A two-dimensional donor near a hard wall

Let r₁ and r₂ be the distances from z = −2 and z = 2 on the axis. An electron is kept to z > 0, with ψ = 0 on the boundary and H = −½∇² − 1/r₂, in effective atomic units. Enclose E, the lowest level that is odd in y, in the continuum (y, z) plane.

Bounds are rounded outwards (lower ones down, upper ones up), as are the least and greatest ratios before they are added. Gaps come from the printed numbers.

Removing the wall gives E ≥ −2/9. Moving it up to the nucleus instead gives E ≤ −2/25.

With ξ, η = (r₁ ± r₂)/4 and ψ = y f(ξ)g(η), 2r₁r₂(H − ε)ψ/ψ = α(ξ) + β(η), where
  αf = (1 − ξ²)f″ − 3ξf′ − (8εξ² + 4ξ)f,
  βg = (η² − 1)g″ + 3ηg′ + (8εη² − 4η)g.
For positive f and g that vanish at the wall, min α + min β ≥ 0 proves E ≥ ε, and max α + max β ≤ 0 proves E ≤ ε, since (H − ε)ψ/ψ then has one sign (Barta). Write ε = −p²/8. Put t = (ξ − 1)/(ξ + 1) in f and η = 1 − t in g, with derivatives in t from now on. The form f = e^(−pξ)(ξ + 1)^σ u(t), with σ = 2/p − 1.5, keeps α bounded. When a quotient's numerator and denominator are expanded in t^j(1 − t)^(n − j), it is a weighted mean of the ratios of their coefficients.

At p = 1.18:
  3481αu = −(3481t − 6962t² + 3481t³)u″ − (5221.5 − 22035.32t + 383.5t²)u′ + (2227.9344 − 471.5t)u,
  u = 37 + t,
  α = (77212.0728 + 6817.7544t − 855t²)/[3481(37 + t)],
  with ratios 77212.0728/128797 ≈ 0.5995, 161241.9/261075 ≈ 0.6176, 83174.8272/132278 ≈ 0.6288.
  βg = −(2t − t²)g″ − (3 − 3t)g′ − (5.3924 − 6.7848t + 1.3924t²)g, and a finite β needs g″(1) = 0,
  g = (1 − t)(13 − 8t + 5t² − 2t³ + t⁴) = 13 − 21t + 13t² − 7t³ + 3t⁴ − t⁵,
  β = (−7.1012 + 1.3416t + 21.6584t² − 36.152t³ + 9.076t⁴ + 9.5696t⁵ − 1.3924t⁶)/(13 − 8t + 5t² − 2t³ + t⁴),
  with ratios −7.1012/13 ≈ −0.5462, −41.2656/70 ≈ −0.5895, −78.1516/160 ≈ −0.4884, −78.1264/198 ≈ −0.3946, −62.5316/140 ≈ −0.4467, −30/54 ≈ −0.5556, −3/9 ≈ −0.3333.
Since 0.599 − 0.590 > 0, E ≥ −0.17405.

At p = 1.16:
  1682αu = −(1682t − 3364t² + 1682t³)u″ − (2523 − 10414.48t + 87t²)u′ + (823.1592 − 273t)u,
  u = 33 + t,
  α = (24641.2536 + 2228.6392t − 360t²)/[1682(33 + t)],
  with ratios 24641.2536/55506 ≈ 0.4439, 51511.1464/112694 ≈ 0.4571, 26509.8928/57188 ≈ 0.4636.
  βg = −(2t − t²)g″ − (3 − 3t)g′ − (5.3456 − 6.6912t + 1.3456t²)g,
  g = (1 − t)(93 − 57t + 31t² − 6t³ + 4t⁴ − 3t⁵ + 2t⁶) = 93 − 150t + 88t² − 37t³ + 10t⁴ − 7t⁵ + 5t⁶ − 2t⁷,
  β = (−47.1408 + 46.9808t − 71.2528t² + 2.2t³ + 207.7568t⁴ − 273.1248t⁵ + 89.8528t⁶ + 17.4192t⁷ − 2.6912t⁸)/(93 − 57t + 31t² − 6t³ + 4t⁴ − 3t⁵ + 2t⁶),
  with ratios −47.1408/93 ≈ −0.5069, −330.1456/687 ≈ −0.4806, −1062.3296/2236 ≈ −0.4751, −2078.6048/4191 ≈ −0.4960, −2505.5632/4954 ≈ −0.5058, −1840.7104/3786 ≈ −0.4862, −863.1184/1829 ≈ −0.4719, −256/512 ≈ −0.5000, −30/64 ≈ −0.4688.
Since 0.464 − 0.468 < 0, E ≤ −0.16820.

Polynomials fitted to flatten α and β do better, and are checked exactly. Numerical solutions guide the fits and each ε. The ranges are taken at ε ≈ E, and gaps are relative to the free level's binding 2/9.
degree | range of α | range of β | lower | upper | relative gap | seconds
2 | 7.9e-5 | 5.4 | −0.33 | −0.04 | 1.3 | 0.1
3 | 4.7e-6 | 0.67 | −0.183 | −0.152 | 0.14 | 0.09
4 | 4.4e-7 | 0.35 | −0.178 | −0.161 | 0.077 | 0.1
6 | 7.2e-9 | 0.014 | −0.17028 | −0.16963 | 0.0029 | 0.1
8 | 1.9e-10 | 6.1e-4 | −0.169979 | −0.169951 | 1.3e-4 | 0.2
11 | 1.3e-12 | 4.8e-6 | −0.16996557 | −0.16996535 | 9.9e-7 | 0.2
α and β approach the separation constants 0.4980 and −0.4980 (uncertified).

Varying the nucleus's z:
nucleus's z | lower | upper
1.4 | −0.13786 | −0.13785
1.8 | −0.16019 | −0.16018
2 | −0.16997 | −0.16996
2.8 | −0.19747 | −0.19746